A particle in a floor plan of seven rectangles

· A · ·
· B C ·
D E F G

The columns are 1, 3, 1 and 1 wide, and the rows, from the top, 2, 1 and 3 high. Bound the lowest eigenvalue λ of the continuum −∇² in the lettered region, with ψ = 0 on its walls. Which shared edges matter most to the lower bound?

Bounds are rounded outwards (lower ones down, upper ones up). Gaps, losses and percentages come from the printed bounds.

Enlarging the region lowers λ, so the enclosing 6×6 box gives λ ≥ π²(1/36 + 1/36) ≥ 0.5483. Rounding it into a disc of the same area 28 also lowers it (Faber–Krahn), so λ ≥ 2.4048²π/28 ≥ 0.6488. Along a wall-to-wall chord of length ℓ, the kinetic energy is at least π²/ℓ² per unit probability. Summed over the axis-parallel chords through a point, 1/ℓ² is 1/36 + 1/36 = 1/18 in E; 1/36 + 1/16 = 13/144 in B and F; 1/16 + 1/16 = 1/8 in C; 1/36 + 1/9 = 5/36 in A, D and G. So λ ≥ π²/18 ≥ 0.5483.

The inscribed 4×4 rectangle BCEF gives λ ≤ π²/8 ≤ 1.234. A better trial state mixes the normalized ground states of three rectangles, each extended by zero: u₁ on BCEF (4×4, level 1.234), u₂ on ABE (3×6, level 1.371) and u₃ on DEFG (6×3, level 1.371). Where they overlap, (∫uᵢuⱼ, ∫∇uᵢ·∇uⱼ) is (0.722, 0.644) for u₁u₂; (0.833, 0.743) for u₁u₃; (0.492, 0.270) for u₂u₃. These are rounded to the safe side, and ψ = u₁ + u₂ + u₃ has ∫ψ² ≥ 7.094 and ∫|∇ψ|² ≤ 7.29, so λ ≤ 1.028.

Hersch's method gives each shared edge its own number p, and adds p∫ψ² over that edge to the energy on one side and −p∫ψ² on the other, which changes nothing in total. Each rectangle then separates into intervals with these Robin coefficients at their ends (∞ at walls), and λ is at least the lowest rectangle's level. The table gives each interval's two coefficients and its ground state, with rounded constants and coordinates measured within the rectangle, and adds up the exact levels, each rounded down.

rectangle | x ends: ground state | y ends: ground state | level ≥
A | (∞, ∞): sin(πx/3) | (−0.69, ∞): sinh(0.555(2−y)) | 1.096 − 0.308 = 0.788
B | (∞, 1.05): sin(0.825x) | (−0.34, 0.69): sin(0.321(1−y) + 0.44) | 0.680 + 0.103 = 0.783
C | (−1.05, ∞): sinh(0.389(1−x)) | (−0.66, ∞): sin(0.976(1−y)) | −0.152 + 0.953 = 0.801
D | (∞, −1.1): sinh(0.553x) | (∞, ∞): sin(πy/3) | −0.307 + 1.096 = 0.789
E | (1.1, 0.4): sin(0.569x + 0.48) | (∞, 0.34): sin(0.678y) | 0.323 + 0.460 = 0.783
F | (−0.4, 1.1): sin(0.459(1−x) + 0.39) | (∞, 0.66): sin(0.762y) | 0.210 + 0.580 = 0.790
G | (−1.1, ∞): sinh(0.553(1−x)) | (∞, ∞): sin(πy/3) | −0.307 + 1.096 = 0.789

Hence λ ≥ 0.783, set by B and E. Subdividing tightens this. Each row below uses the optimal p on its grid for the lower bound, and Rayleigh–Ritz with piecewise biquadratic functions for the upper one. Graded parts grow as 1:3:5:… from both ends.

parts per side | numbers p | functions | lower | upper | gap/upper | time
1 | 7 | 15 | 0.785 | 0.864 | 9.1% | 5 ms
2 equal | 42 | 85 | 0.801 | 0.847 | 5.4% | 9 ms
4 equal | 196 | 393 | 0.818 | 0.842 | 2.9% | 20 ms
8 equal | 840 | 1681 | 0.829 | 0.840 | 1.3% | 60 ms
8 graded | 840 | 1681 | 0.8336 | 0.8385 | 0.58% | 60 ms
16 graded | 3472 | 6945 | 0.8368 | 0.8383 | 0.18% | 0.3 s

The certificate's 0.783 closes 71% of the gap between Faber–Krahn's 0.6488 and the upper bound 0.8383.

The undivided rectangles give 0.7853 with optimal p. Here one edge at a time is held at p = 0, a plain Neumann cut, and the others are re-optimized.

edge | size of its best p | λ ≥ | loss
D–E | 1.10 | 0.6279 | 0.1574
B–E | 0.34 | 0.6548 | 0.1305
A–B | 0.69 | 0.6563 | 0.1290
F–G | 1.10 | 0.6605 | 0.1248
E–F | 0.41 | 0.6888 | 0.0965
B–C | 1.05 | 0.7136 | 0.0717
C–F | 0.67 | 0.7591 | 0.0262